The one-dimensional exponential model of O⁴⁺

Four electrons on a continuous line repel by w(r) = exp(−r/2), in atomic units. A nucleus of charge 8 attracts each with v(x) = −8 exp(−|x|/2). E is the lowest singlet, and E′ the lowest triplet.

Bounds, including those on v, orbital energies and Onsager's cost, are rounded outwards (lower ones down, upper ones up). Gaps and the percentage recovered come from the printed numbers.

Cutting the line at ±7 with Neumann conditions can only lower E, and v ≥ −0.242 outside. With one, two, three or four electrons out there, their repulsion dropped and the rest bounded as below, the energy is at least −14.378 − 0.242 = −14.620, −11.516 − 2 × 0.242 = −12.000, −6.146 − 3 × 0.242 = −6.872 or −4 × 0.242 = −0.968. So a lower bound for |x| < 7 holds on the whole line, up to −14.620.

At the nucleus, v(0) = −8. Inside the cuts, orbitals 1 to 6 have energies of at least −6.146, −4.040, −2.889, −1.985, −1.353, −0.857. Dropping w gives E ≥ −2 × 6.146 − 2 × 4.040 = −20.372.

Onsager: w is positive definite, so the four electrons with countercharge 2.8 at 0 have energy ≥ 0, self-terms included. In place of their repulsion, v becomes −5.2 exp(−|x|/2), at a cost of ½(4 + 2.8²)w(0) ≤ 5.920. The new levels inside the cuts give E ≥ −2 × 3.830 − 2 × 2.310 − 5.920 = −18.200, recovering 59% of w's effect (about 3.70).

A preliminary trial state gives E ≤ −16.67. Bazley's inequality w ≥ P[P(w + c)⁻¹P]⁻¹P − c holds for any projection P and shift c > 0. If P keeps the orbital products with energy under the cutoff −16.67 + 6c, all others stay at or above −16.67, and a finite matrix gives the bound. Projected singly, the pairs in the orbitals (1,1,2,2), even or odd under exchange, would trade means for harmonic means:
pair | number | ⟨w⟩ | 1/⟨1/(w + 0.2)⟩ − 0.2
(1,1) even | 1 | 0.780 | 0.755
(1,2) odd | 3 | 0.641 − 0.075 ≈ 0.566 | 0.538
(1,2) even | 1 | 0.641 + 0.075 ≈ 0.716 | 0.679
(2,2) even | 1 | 0.604 | 0.533
First order is about −20.372 + 0.780 + 3 × 0.566 + 0.716 + 0.604 ≈ −16.574. The cutoff −15.47 keeps 22 singlets and gives −16.699. The best trial state's main configurations in the first eight orbitals have these uncertified weights.
orbitals | energy | in that matrix's lowest state | in the best trial state
(1,1,2,2) | −2 × 6.146 − 2 × 4.040 = −20.372 | 0.9516 | 0.9492
(1,1,2,4) | −2 × 6.146 − 4.040 − 1.985 = −18.317 | 0.0371 | 0.0381
(1,2,2,3) | −6.146 − 2 × 4.040 − 2.889 = −17.115 | 0.0054 | 0.0063
(1,1,3,3) | −2 × 6.146 − 2 × 2.889 = −18.070 | 0.0052 | 0.0054
(1,1,2,6) | −2 × 6.146 − 4.040 − 0.857 = −17.189 | 0.0004 | 0.0005
all others | – | 0.0003 | 0.0005

Rayleigh–Ritz with walls at ±7 gives upper bounds, and gaps are relative to w's effect, 3.70.
c | cutoff | Neumann states | lower | upper | gap | time
0.2 | −15.47 | 22 | −16.699 | −16.669 | 0.81% | 90 ms
0.5 | −13.67 | 55 | −16.682 | −16.670 | 0.32% | 0.11 s
1 | −10.67 | 216 | −16.6746 | −16.6707 | 0.11% | 0.19 s
1.5 | −7.67 | 631 | −16.6728 | −16.6709 | 0.051% | 0.53 s
2 | −4.67 | 1518 | −16.67202 | −16.67103 | 0.027% | 2.4 s
At the fixed cutoff −7.67, c = 0.075 gives −16.6765, c = 0.75 gives −16.6737, c = 1.5 gives −16.6728 and c = 1.65 gives only the omitted states' −7.67 − 6 × 1.65 = −17.57. Altogether −16.67202 ≤ E ≤ −16.67103.

The same method encloses the other state.
state | bound without w (inside the cuts) | main orbitals and weight | lower | upper | minus E
lowest triplet | −19.221 | (1,1,2,3), 93% | −15.9340 | −15.9325 | [0.73703, 0.73952]

Heavier nuclei give:
nuclear charge | E | E′ − E
9 | [−19.5632, −19.5611] | [0.8681, 0.8739]
10 | [−22.5009, −22.4986] | [0.9980, 1.0022]
12 | [−28.4895, −28.4880] | [1.2422, 1.2458]